Ising model on the rectangular lattice, with J₁, J₂, J₄ and J₆

The infinite rectangular lattice consists of the integer points (x, y), with metric R² = x² + 2y². Each site has a spin σ = ±1, and H = Σ J σᵢσⱼ, counting each pair once, with couplings labelled by symmetry class.

class | R² | example | pairs per site
1 | 1 | (0,0) to (1,0) | 1
2 | 2 | (0,0) to (0,1) | 1
4 | 4 | (0,0) to (2,0) | 1
6 | 8 | (0,0) to (0,2) | 1

Bound the ground-state energy per site, E₀, for (J₁, J₂, J₄, J₆) = (3, 1, 1, 1), (4, 2, 3, 2), (−3, 1, 1, 1) and (4, −4, 3, 1).

With spatial averages C = ⟨σᵢσⱼ⟩, the energy per site is E = J₁C₁ + J₂C₂ + J₄C₄ + J₆C₆. An inequality that holds in every state of a small cluster can be averaged over all the cluster's symmetry images. That makes it a linear constraint on these moments in any configuration, periodic or not. Below, a, b, c, … are the values on a cluster's sites, in order, and brackets give the classes of their pairs. Each step adds a constraint that the last optimum violates, and minimizes E again. The steps were picked from a wider search, with the final certificate known.

For (3, 1, 1, 1), E = 3C₁ + C₂ + C₄ + C₆. Term by term, E ≥ −6 at the moments (C₁, C₂, C₄, C₆) = (−1, −1, −1, −1).
On the straight row a (0,0), b (1,0), c (2,0) [ab, bc in class 1; ac in 4], ⟨(a+b+c)²⟩ = 3 + 4C₁ + 2C₄ ≥ 1, as the sum is odd, so L₁ = 1 + 2C₁ + C₄ ≥ 0. It was −2 at the last optimum; now linear programming gives E ≥ −4 at (−1, −1, 1, −1).
On the straight row a (0,0), b (0,1), c (0,2) [ab, bc in 2; ac in 6], (a+b+c)² ≥ 1 gives L₂ = 1 + 2C₂ + C₆ ≥ 0. It was −2; now E ≥ −3 at (−1, 0, 1, −1).
The certificate is E + 3 = L₁ + (1/2)L₂ + (1 + C₁) + (1/2)(1 + C₆), in which no term is negative. From above, a search of periodic cells suggests σ = −1 only where 2x + y ≡ 0, 1 mod 4 (4-site cell). Per cell 4 of 4, 2 of 4, 0 of 4 and 4 of 4 pairs are antiparallel, which matches the optimum, so E₀ = −3.
Relative to the ordering energy (a uniformly random configuration’s energy minus this one’s), 3, the gap went 100%, 33%, 0, and dropping one constraint reopens it to 67% (L₁) or 33% (L₂). As C₄ = 1 + L₁ − 2(1 + C₁), and C₄ ≤ 1 always, any configuration within ε of E₀ has 1 − 2ε ≤ C₄ ≤ 1.

For (4, 2, 3, 2), E = 4C₁ + 2C₂ + 3C₄ + 2C₆. With L₁ and L₂, E ≥ −5 at (0, 0, −1, −1).
The certificate is E + 5 = 2L₁ + L₂ + (1 + C₄) + (1 + C₆). Take σ = −1 only where x − y ≡ 0, 1 mod 4 (4-site cell). Per cell 2 of 4, 2 of 4, 4 of 4 and 4 of 4 pairs are antiparallel, which matches the optimum, so E₀ = −5.
Relative to the ordering energy, 5, dropping one constraint reopens the gap to 80% (L₁) or 40% (L₂). For general couplings the multipliers are J₁/2 on L₁, J₂/2 on L₂, (2J₄ − J₁)/2 on (1 + C₄) and (2J₆ − J₂)/2 on (1 + C₆). Varying J₂ alone, the proof holds for 0 ≤ J₂ ≤ 4. Above 4 the structure is beaten by σ = −1 only where x + 2y ≡ 0, 1 mod 4 (4-site cell), with moments (0, −1, −1, 1).

For (−3, 1, 1, 1), E = −3C₁ + C₂ + C₄ + C₆. With L₁ and L₂, E ≥ −5 at (1, 0, −1, −1).
On the sites of L₁, (a−b+c)² ≥ 1 gives L₃ = 1 − 2C₁ + C₄ ≥ 0. It was −2; now E ≥ −3 at (1, 0, 1, −1).
The certificate is E + 3 = (1/2)L₂ + L₃ + (1 − C₁) + (1/2)(1 + C₆). Take σ = −1 only where y ≡ 0, 1 mod 4 (4-site cell). Per cell 0 of 4, 2 of 4, 0 of 4 and 4 of 4 pairs are antiparallel, which matches the optimum, so E₀ = −3.
Relative to the ordering energy, 3, the gap went 67%, 0, and dropping one constraint reopens it to 33% (L₂) or 67% (L₃). For general couplings the multipliers are J₂/2 on L₂, J₄ on L₃, −J₁ − 2J₄ on (1 − C₁) and (2J₆ − J₂)/2 on (1 + C₆). Varying J₂ alone, the proof holds for 0 ≤ J₂ ≤ 2. Above 2 the structure is beaten by σ = −1 only where y ≡ 0 mod 2 (2-site cell), with moments (1, −1, 1, 1).

For (4, −4, 3, 1), E = 4C₁ − 4C₂ + 3C₄ + C₆. With L₁ to L₃, E ≥ −8 at (0, 1, −1, −1).
On the sites of L₂, (a−b+c)² ≥ 1 gives L₄ = 1 − 2C₂ + C₆ ≥ 0. It was −2; now E ≥ −6 at (0, 1, −1, 1).
The certificate is E + 6 = 2L₁ + L₄ + 2(1 − C₂) + (1 + C₄). Take σ = −1 only where x ≡ 0, 1 mod 4 (4-site cell). Per cell 2 of 4, 0 of 4, 4 of 4 and 0 of 4 pairs are antiparallel, which matches the optimum, so E₀ = −6.
Relative to the ordering energy, 6, the gap went 33%, 0, and dropping one constraint reopens it to 67% (L₁) or 33% (L₄). The simpler choice of σ = −1 only where x ≡ 0 mod 2 (2-site cell) has moments (−1, 1, 1, 1), so the certificate's nonzero term is 1 + C₄ = 2, and it lies 2 above the lower bound.

The searches whose results were kept took 0.4 s.